Two-photon Rabi model with a Stark term: lowest level of a sector

A doublet (σz = ±1, σ₊ = σ₋† = |↑⟩⟨↓|) couples to an untruncated oscillator a. In units of a's quantum,
H = a†a + 0.25σz − 0.1σz a†a + 0.4(a² + a†²)(σ₊ + σ₋).
Enclose the lowest energy E among the states that H connects to |0,↓⟩ (no quanta).

Bounds are rounded outwards (lower ones down, upper ones up). Gaps, misses and percentage errors come from the printed numbers.

a²σ₊ annihilates |0,↓⟩, and a†²σ₊ and a†²σ₋ alternately generate |0,↓⟩, |2,↑⟩, |4,↓⟩, |6,↑⟩, |8,↓⟩, …. In this chain d(n) = ⟨n|H|n⟩ and β(n) = ⟨n−1|H|n⟩², counting sites from 0.
|4j,↓⟩: d(2j) = 4j − 0.25 + 0.1(4j) = 4.4j − 0.25, β(2j) = 0.16(4j)(4j−1).
|4j+2,↑⟩: d(2j+1) = (4j+2) + 0.25 − 0.1(4j+2) = 3.6j + 2.05, β(2j+1) = 0.16(4j+2)(4j+1).
Thus d = −0.25, 2.05, 4.15, 5.65, 8.55, 9.25, 12.95, 12.85, … and β = 0, 0.32, 1.92, 4.8, 8.96, 14.4, 21.12, 29.12, ….

For any weight q > 0, a link can lower the energy by at most qψ(n)² + (β/q)ψ(n−1)², by a completed square. So H ≥ diag R, with R(n) = d(n) − q(n) − β(n+1)/q(n+1) and q(0) = 0. The weights q(2j) = 0.64(4j) and q(2j+1) = 0.64(4j+2) give
R(2j) = 4.4j − 0.25 − 0.64(4j) − 0.25(4j+1) = 0.84j − 0.5,
R(2j+1) = 3.6j + 2.05 − 0.64(4j+2) − 0.25(4j+3) = 0.04j + 0.02.
So R = −0.5, 0.02, 0.34, 0.06, 1.18, … and E ≥ R(0) = −0.5.

Now keep sites 0 to 5 exact. Beyond site 5, R(n) ≥ R(7) = 0.14 ≥ x = −0.4162, so there the pivots of H − x, eliminated inwards by p(n) = d(n) − x − β(n+1)/p(n+1), are at least q(n). From q(6) = 7.68, rounding down:
p(5): 9.6662 − 21.12/7.68 → 6.9162
p(4): 8.9662 − 14.4/6.9162 → 6.8841
p(3): 6.0662 − 8.96/6.8841 → 4.7646
p(2): 4.5662 − 4.8/4.7646 → 3.5587
p(1): 2.4662 − 1.92/3.5587 → 1.9266
p(0): 0.1662 − 0.32/1.9266 → 0.0001
All are positive, so E ≥ −0.4162. The state ψ = (100, −29, 11, −5, 2, −1) has Σψ² = 10992 and Σdψ² = −2500 + 1724.05 + 502.15 + 141.25 + 34.2 + 9.25 = −89.1, and the links subtract 2(2900√0.32 + 319√1.92 + 55√4.8 + 10√8.96 + 2√14.4) ≥ 4481, so ⟨H⟩ ≤ (−89.1 − 4481)/10992 ≤ −0.4157.

The coupling lowers the level by S = d(0) − E ≈ 0.166. Each row is a separate certificate, whose pivots keep more digits than the worked ones.
last site kept | lower (pivots) | upper (chain cut there) | gap/S | time
1 | −0.435 | −0.381 | 0.33 | 3 ms
2 | −0.420 | −0.407 | 0.078 | 4 ms
4 | −0.41619 | −0.41539 | 0.0048 | 3 ms
6 | −0.416016 | −0.415963 | 3.2e-4 | 3 ms
9 | −0.4160052 | −0.4160040 | 7.2e-6 | 4 ms
11 | −0.416004759 | −0.416004685 | 4.5e-7 | 4 ms

The bound −0.5 misses by 51% of S, of which 63% is ⟨R⟩ − R(0) and 37% the dropped squares. Uncertified, ⟨a†a⟩ ≈ 0.223 and ⟨σz⟩ ≈ −0.839.

Second-order perturbation theory about site 0 gives −0.25 − 0.32/2.3 ≈ −0.389, which is too high by 16% of S. Fourth order adds (0.32/2.3²)(0.32/2.3 − 1.92/4.4) ≈ −0.018, and the sum, −0.407, is too high by 5.4% of S. Without the odd links (rotating-wave approximation) the lowest level is the unpaired |0,↓⟩, at −0.25, which is too high by 100% of S.